Bounds on ground-state correlations in the pair-hopping model on the square lattice at n = 1

Spin-½ electrons move on an infinite two-dimensional lattice. The bond vectors, in the lattice basis, are (1,0), (0,1). Each site has four bonds.

  H = Σ_bonds [−t T_ij − W P_ij] + Σ_sites (U/2) q_i²,

with T_ij = Σ_σ (c†_iσ c_jσ + h.c.), q_i = n_i − 1 and P_ij = c†_i↑ c†_i↓ c_j↓ c_j↑ + h.c. Here t = 1, W = 1 and U = 4. There is n = 1 electron per site, and e is the ground-state energy per site. What can be proved about ⟨q(00)²⟩ and ⟨S(00)·S(01)⟩, with S_i the spin at i, and about other local means, in any ground state averaged over the translations and point symmetries of H? Sites are named by position, so 10 is the site at (1,0).

Bounds and proved ranges are rounded outwards (lower ends down, upper ends up), and a tiny safety margin can shift even round values. Percentages and ratios come from the printed numbers.

Averaging also over spin rotations and the particle–hole symmetry changes none of the means bounded here. The state's expectation values (moments) have the given density, and obey four more kinds of constraint. Minimizing and maximizing a mean over all symmetric moments that do so is a semidefinite program, whose dual certifies the range.

Positivity: ⟨O†O⟩ ≥ 0 for every O on one bond, and for all linear combinations of the following. Operators are taken from windows: those of radius 0 to 3, counted in bonds, around the site 00 hold 1, 5, 13 and 25 sites. The largest supplies c_i; b_i. That of radius 2 supplies S_i; {n_i, n_i²}; c_i c_i; c†_i c_j; c_i c_j; q_i c_j; S_i c_j; c†_i c_j c_j; S_i S_j; S_i b_j. Here a pair i, j is a bond; b_iσ = (2n_i,−σ − 1)c_iσ. Adjoints and all spin components are included. Positivity is also imposed for all O on the sites 00 01 10 11. These involve 598 moments and give e ≥ −1.107.

Energy: a ground state lies below every trial state. Uncorrelated sites, filled at random so as to minimize just the on-site terms, have energy 0. A Hartree–Fock state in a doubled cell (local spins up to 0.31, hardly any net spin) gives e ≤ −0.912. Separate strips holding 7/8 of the bonds, in matrix-product states of bond dimension 120, give e ≤ −0.858. So the moments' energy is held below −0.912.

Stationarity: ⟨[H, O]⟩ = 0 for every number-conserving O. A search among O of low degree gave one independent equation with no new moments, raising the bound to −1.106.

Stability: the state is a ground state of H − μN for some chemical potential μ, so ⟨O†[H − μN, O]⟩ ≥ 0. This is imposed for linear combinations of one-site operators from the window of radius 2. Particle–hole symmetry allows μ = 0, so they may add or remove particles. For Hermitian O it is the sum rule ⟨[O, [H, O]]⟩ ≥ 0:
  O = q(00) gives 4⟨T(00,01)⟩ + 16⟨P(00,01)⟩ ≥ 0;
  O = q(00)² gives 4⟨T(00,01)⟩ ≥ 0.

The table has the proved ranges as constraints are added, and then as some are weakened again.
constraints | ⟨q(00)²⟩ | ⟨S(00)·S(01)⟩ | seconds
single bonds and energy | 0.013 to 0.987 | −0.741 to 0.137 | <0.1
positivity and energy | 0.129 to 0.601 | −0.295 to 0.030 | 8
+ stationarity | 0.192 to 0.563 | −0.273 to 0.028 | 7
+ stability | 0.192 to 0.563 | −0.273 to 0.028 | 7
no energy ceiling | 0.048 to 0.734 | −0.300 to 0.205 | 6
no energy ceiling and no stability | 0.000 to 1.000 | −0.304 to 0.250 | 6
For ⟨q(00)²⟩, stationarity narrows the range by 21%. With no ceiling it is 1.8 times as wide, and there stability cuts 31% of the range. For ⟨S(00)·S(01)⟩, stationarity narrows the range by 7.4%. With no ceiling it is 1.7 times as wide, and there stability cuts 8.8% of the range.

With all constraints, the proved ranges are these, beside uncertified values.
mean | bonds apart | proved range | best trial state
⟨q(00)²⟩ | 0 | 0.192 to 0.563 | 0.306
⟨T(00,01)⟩ | 1 | 0.591 to 0.849 | 0.701
⟨S(00)·S(01)⟩ | 1 | −0.273 to 0.028 | −0.143
⟨S(00)·S(11)⟩ | 2 | −0.340 to 0.182 | 0.099
⟨S(00)·S(20)⟩ | 2 | −0.419 to 0.250 | 0.097
⟨q(00) q(01)⟩ | 1 | −0.214 to 0.051 | −0.061
⟨q(00) q(11)⟩ | 2 | −0.233 to 0.238 | −0.006
⟨q(00) q(20)⟩ | 2 | −0.277 to 0.298 | −0.0003
⟨P(00,01)⟩ | 1 | 0.010 to 0.260 | 0.061

The sign of the spin correlation is left open for ⟨S(00)·S(01)⟩, ⟨S(00)·S(11)⟩ and ⟨S(00)·S(20)⟩. The energy itself is known to 21% of the 0.912 gained over the uncorrelated sites: −1.106 ≤ e ≤ −0.912.